Positive operators on two qubits: is AB + BA ≥ 0?

X, Y, Z are Pauli matrices, and a string is a product of them. Show that A and B are nonnegative, and decide whether AB + BA ≥ 0, as it would be for numbers.
  (a) A = 6 − 4X₁X₂ − Z₁X₂; B = 7 + Z₂ − 3X₁Z₂ − 3Y₁Y₂
  (b) A = 5 − 4X₁X₂ + Z₁X₂; B = 8 − 2Z₂ + 4X₁Z₂ + 2Y₁Y₂
  (c) A = 6 − 3X₁X₂ + 3Z₁X₂; B = 5 − 2Z₂ + X₁Z₂ + 3Y₁Y₂
  (d) A = 4 − 3X₁X₂ − 2Z₁X₂; B = 4 + 2Z₂ − X₁Z₂ + 2Y₁Y₂

Bounds are rounded outwards (lower ones down, upper ones up).

(a) A sum Σ aP of mutually anticommuting strings squares to Σ a², so it is at least −√(Σ a²). Splitting the terms into such groups,
  −4X₁X₂ − Z₁X₂ ≥ −√(16 + 1) = −√17
and A ≥ 6 − √17 ≥ 1.87. Likewise
  Z₂ − 3Y₁Y₂ ≥ −√(1 + 9) = −√10
  −3X₁Z₂ ≥ −3
and B ≥ 4 − √10 ≥ 0.83. If A and B commuted, that would settle it. But AB − BA = 8iX₁Y₂ − 24iY₂ + 2iZ₁Y₂.

Anticommuting pairs drop out of the symmetric product: AB + BA = 84 − 24Z₁Z₂ − 56X₁X₂ − 30Y₁Y₂ − 30X₁Z₂ − 14Z₁X₂ + 12Z₂. The question is whether M = AB + BA = 84 + 2H is nonnegative, where H = −12Z₁Z₂ − 28X₁X₂ − 15Y₁Y₂ − 15X₁Z₂ − 7Z₁X₂ + 6Z₂.

Take the state (unnormalized, with Z = 1 on ↑):
  2|↑↑⟩ + 6|↑↓⟩ + 5|↓↑⟩ − 4|↓↓⟩ on sites 1 and 2, with ⟨Z₂⟩ = −23/81, ⟨X₁X₂⟩ = 44/81, ⟨X₁Z₂⟩ = 68/81, ⟨Y₁Y₂⟩ = 76/81, ⟨Z₁X₂⟩ = 64/81, ⟨Z₁Z₂⟩ = −41/81
This gives ⟨H⟩ = −12·(−41/81) − 28·(44/81) − 15·(76/81) − 15·(68/81) − 7·(64/81) + 6·(−23/81) = −1162/27 ≤ −43.0370. Then ⟨M⟩ = 84 + 2·(−1162/27) = −56/27 ≤ −2.0740, so the inequality is false. M's least eigenvalue (uncertified) is about −2.157.

(b) Grouping the terms,
  −4X₁X₂ + Z₁X₂ ≥ −√(16 + 1) = −√17
and A ≥ 5 − √17 ≥ 0.87. Likewise
  −2Z₂ + 2Y₁Y₂ ≥ −√(4 + 4) = −2√2
  4X₁Z₂ ≥ −4
and B ≥ 4 − 2√2 ≥ 1.17. But AB − BA = −16iX₁Y₂ + 32iY₂ + 4iZ₁Y₂.

Now AB + BA = 80 + 16Z₁Z₂ − 64X₁X₂ + 28Y₁Y₂ + 44X₁Z₂ + 16Z₁X₂ − 20Z₂. The question is whether M = AB + BA = 80 + 4H is nonnegative, where H = 4Z₁Z₂ − 16X₁X₂ + 7Y₁Y₂ + 11X₁Z₂ + 4Z₁X₂ − 5Z₂.

Take the state:
  4|↑↑⟩ − |↑↓⟩ − 3|↓↑⟩ + 2|↓↓⟩ on sites 1 and 2, with ⟨Z₂⟩ = 2/3, ⟨X₁X₂⟩ = 11/15, ⟨X₁Z₂⟩ = −2/3, ⟨Y₁Y₂⟩ = −1/3, ⟨Z₁X₂⟩ = 2/15, ⟨Z₁Z₂⟩ = 1/3
This gives ⟨H⟩ = 4·(1/3) − 16·(11/15) + 7·(−1/3) + 11·(−2/3) + 4·(2/15) − 5·(2/3) = −343/15 ≤ −22.8666. Then ⟨M⟩ = 80 + 4·(−343/15) = −172/15 ≤ −11.4666, so the inequality is false. M's least eigenvalue is about −11.724.

(c) Grouping the terms,
  −3X₁X₂ + 3Z₁X₂ ≥ −√(9 + 9) = −3√2
and A ≥ 6 − 3√2 ≥ 1.75. Likewise
  −2Z₂ + 3Y₁Y₂ ≥ −√(4 + 9) = −√13
  X₁Z₂ ≥ −1
and B ≥ 4 − √13 ≥ 0.39. But AB − BA = −12iX₁Y₂ + 6iY₂ + 12iZ₁Y₂.

Now AB + BA = 60 + 18Z₁Z₂ − 30X₁X₂ + 42Y₁Y₂ + 30X₁Z₂ + 30Z₁X₂ − 24Z₂. The question is whether M = AB + BA = 60 + 6H is nonnegative, where H = 3Z₁Z₂ − 5X₁X₂ + 7Y₁Y₂ + 5X₁Z₂ + 5Z₁X₂ − 4Z₂.

Take the state:
  7|↑↑⟩ − |↑↓⟩ − 5|↓↑⟩ + 3|↓↓⟩ on sites 1 and 2, with ⟨Z₂⟩ = 16/21, ⟨X₁X₂⟩ = 13/21, ⟨X₁Z₂⟩ = −16/21, ⟨Y₁Y₂⟩ = −8/21, ⟨Z₁X₂⟩ = 4/21, ⟨Z₁Z₂⟩ = 8/21
This gives ⟨H⟩ = 3·(8/21) − 5·(13/21) + 7·(−8/21) + 5·(−16/21) + 5·(4/21) − 4·(16/21) = −221/21 ≤ −10.5238. Then ⟨M⟩ = 60 + 6·(−221/21) = −22/7 ≤ −3.1428, so the inequality is false. M's least eigenvalue is about −3.177.

(d) Grouping the terms,
  −3X₁X₂ − 2Z₁X₂ ≥ −√(9 + 4) = −√13
and A ≥ 4 − √13 ≥ 0.39. Likewise
  2Z₂ + 2Y₁Y₂ ≥ −√(4 + 4) = −2√2
  −X₁Z₂ ≥ −1
and B ≥ 3 − 2√2 ≥ 0.17. But AB − BA = 12iX₁Y₂ − 6iY₂ + 8iZ₁Y₂.

Now AB + BA = 32 + 12Z₁Z₂ − 24X₁X₂ + 20Y₁Y₂ − 16X₁Z₂ − 16Z₁X₂ + 16Z₂. The question is whether M = AB + BA = 32 + 4H is nonnegative, where H = 3Z₁Z₂ − 6X₁X₂ + 5Y₁Y₂ − 4X₁Z₂ − 4Z₁X₂ + 4Z₂.

Take these blocks side by side:
  |↑⟩ − |↓⟩ on site 1, with ⟨X₁⟩ = −1, ⟨Y₁⟩ = ⟨Z₁⟩ = 0
  |↑⟩ − 3|↓⟩ on site 2, with ⟨X₂⟩ = −3/5, ⟨Y₂⟩ = 0, ⟨Z₂⟩ = −4/5
A term's mean is the product of its parts' means in the blocks. This gives ⟨H⟩ = −6·(−1)·(−3/5) − 4·(−1)·(−4/5) + 4·(−4/5) = −10. Then ⟨M⟩ = 32 + 4·(−10) = −8, so the inequality is false. M's least eigenvalue is about −8.000.